Temple's inequality by Wick ordering in two dimensions

(a) A particle in two dimensions has H = −∇² + V with V = x⁴/5 + x²y²/10 + y⁴ + xy²/2 + 4x² (ħ²/2m = 1). E₀ is its lowest energy. Enclose E₀ from the mean and variance of H in a Gaussian.
(b) As in (a), with V = x⁴/5 + x²y² + y⁴ + xy²/2 + 4x².
(c) As in (a), with V = x⁴/5 + 2x²y² + y⁴ + xy²/2 + 4x².

Bounds are rounded outwards (lower ones down, upper ones up), and energy variances are rounded up. Gaps and percentages come from the rounded numbers as printed.

(a) The ground state is unchanged by every reversal of coordinates that keeps V; let E₁ be the next such level. With V₀ = 4x² + y²,
  V − V₀ = (1/5)(x² + y²/4 − 5/4)² + (79/80)(y² + 20x/79 − 35/79)² + (69/158)(x + 35/138)² − 295/552
V₀'s first such excited state is the one that grows as x times its Gaussian, at 2 + 1 + 4 = 7, so E₁ ≥ 7 − 295/552 > 32/5 = ρ. If E₁ ≥ ρ, then (H − E₀)(H − ρ) ≥ 0, so a state of mean energy η < ρ and variance σ² gives Temple's bounds η − σ²/(ρ − η) ≤ E₀ ≤ η.

If a Gaussian φ² gives x the variance α, the Wick powers :x²: = x² − α, :x³: = x³ − 3αx and :x⁴: = x⁴ − 6αx² + 3α² are orthogonal, with ⟨(:xⁿ:)²⟩ = n!αⁿ. Mixed powers are their products. In them, the constant term of Hφ/φ is η and the rest gives σ².

Take φ = e^(−x² − y²), with variances (1/4, 1/4). Then
  Hφ/φ = x⁴/5 + x²y²/10 + y⁴ + xy²/2 − 4y² + 4
    = (1/5):x⁴: + (1/10):x²y²: + :y⁴: + (1/2):xy²: + (13/40):x²: − (99/40):y²: + (1/8):x: + 517/160
  σ² = (1/5)²(3/32) + (1/10)²(1/64) + (3/32) + (1/2)²(1/32) + (13/40)²(1/8) + (99/40)²(1/8) + (1/8)²(1/4) ≤ 0.889
with 86% of that from :y²:. So η = 517/160 and E₀ ≥ 517/160 − 0.889/(32/5 − 517/160) > 2.950.

Take φ = e^(−x² − 3y²/4), with variances (1/4, 1/3). Then
  Hφ/φ = x⁴/5 + x²y²/10 + y⁴ + xy²/2 − 9y²/4 + 7/2
    = (1/5):x⁴: + (1/10):x²y²: + :y⁴: + (1/2):xy²: + (1/3):x²: − (9/40):y²: + (1/6):x: + 751/240
  σ² = (1/5)²(3/32) + (1/10)²(1/36) + (8/27) + (1/2)²(1/18) + (1/3)²(1/8) + (9/40)²(2/9) + (1/6)²(1/4) ≤ 0.347
with 85% of that from :y⁴:. So η = 751/240 and E₀ ≥ 751/240 − 0.347/(32/5 − 751/240) > 3.023.

So 3.023 ≤ E₀ ≤ 3.130, a gap of 3.4% of the zero-point energy. Numerically (uncertified) E₀ ≈ 3.1019. On the same scale the lower bounds 2.950 and 3.023 miss it by 4.9% and 2.5%, and the upper bounds 3.232 and 3.130 by 4.2% and 0.91%.

(b) With V₀ = 4x² + y²,
  V − V₀ = (1/5)(x² + 5y²/4 − 5/4)² + (11/16)(y² + 4x/11 − 3/11)² + x²y²/2 + (9/22)(x + 1/6)² − 3/8
V₀'s first such excited state is the one that grows as x times its Gaussian, at 2 + 1 + 4 = 7, so E₁ ≥ 7 − 3/8 = 53/8 = ρ.

Take φ = e^(−x² − y²), with variances (1/4, 1/4). Then
  Hφ/φ = x⁴/5 + x²y² + y⁴ + xy²/2 − 4y² + 4
    = (1/5):x⁴: + :x²y²: + :y⁴: + (1/2):xy²: + (11/20):x²: − (9/4):y²: + (1/8):x: + 263/80
  σ² = (1/5)²(3/32) + (1/64) + (3/32) + (1/2)²(1/32) + (11/20)²(1/8) + (9/4)²(1/8) + (1/8)²(1/4) ≤ 0.796
with 79% of that from :y²:. So η = 263/80 and E₀ ≥ 263/80 − 0.796/(53/8 − 263/80) > 3.048.

Take φ = e^(−9x²/8 − 3y²/4), with variances (2/9, 1/3). Then
  Hφ/φ = x⁴/5 + x²y² + y⁴ + xy²/2 − 17x²/16 − 9y²/4 + 15/4
    = (1/5):x⁴: + :x²y²: + :y⁴: + (1/2):xy²: − (37/80):x²: − (1/36):y²: + (1/6):x: + 3457/1080
  σ² = (1/5)²(128/2187) + (16/729) + (8/27) + (1/2)²(4/81) + (37/80)²(8/81) + (1/36)²(2/9) + (1/6)²(2/9) ≤ 0.361
with 82% of that from :y⁴:. So η = 3457/1080 and E₀ ≥ 3457/1080 − 0.361/(53/8 − 3457/1080) > 3.095.

So 3.095 ≤ E₀ ≤ 3.201, a gap of 3.3% of the zero-point energy. Numerically (uncertified) E₀ ≈ 3.1764. On the same scale the lower bounds 3.048 and 3.095 miss it by 4.0% and 2.6%, and the upper bounds 3.288 and 3.201 by 3.5% and 0.77%.

(c) With V₀ = 4x² + y²,
  V − V₀ = (1/5)(x² + 5y²/4 − 5/4)² + (11/16)(y² + 4x/11 − 3/11)² + 3x²y²/2 + (9/22)(x + 1/6)² − 3/8
V₀'s first such excited state is the one that grows as x times its Gaussian, at 2 + 1 + 4 = 7, so E₁ ≥ 7 − 3/8 = 53/8 = ρ.

Take φ = e^(−x² − y²), with variances (1/4, 1/4). Then
  Hφ/φ = x⁴/5 + 2x²y² + y⁴ + xy²/2 − 4y² + 4
    = (1/5):x⁴: + 2:x²y²: + :y⁴: + (1/2):xy²: + (4/5):x²: − 2:y²: + (1/8):x: + 67/20
  σ² = (1/5)²(3/32) + 2²(1/64) + (3/32) + (1/2)²(1/32) + (4/5)²(1/8) + 2²(1/8) + (1/8)²(1/4) ≤ 0.752
with 66% of that from :y²:. So η = 67/20 and E₀ ≥ 67/20 − 0.752/(53/8 − 67/20) = 40877/13100 > 3.120.

Take φ = e^(−7x²/6 − 5y²/6), with variances (3/14, 3/10). Then
  Hφ/φ = x⁴/5 + 2x²y² + y⁴ + xy²/2 − 13x²/9 − 25y²/9 + 4
    = (1/5):x⁴: + 2:x²y²: + :y⁴: + (1/2):xy²: − (37/63):x²: − (173/315):y²: + (3/20):x: + 4022/1225
  σ² = (1/5)²(243/4802) + 2²(81/4900) + (243/1250) + (1/2)²(27/700) + (37/63)²(9/98) + (173/315)²(9/50) + (3/20)²(3/14) ≤ 0.363
with 54% of that from :y⁴:. So η = 4022/1225 and E₀ ≥ 4022/1225 − 0.363/(53/8 − 4022/1225) > 3.174.

So 3.174 ≤ E₀ ≤ 3.284, a gap of 3.4% of the zero-point energy. Numerically (uncertified) E₀ ≈ 3.2515. On the same scale the lower bounds 3.120 and 3.174 miss it by 4.0% and 2.4%, and the upper bounds 3.350 and 3.284 by 3.0% and 1.0%.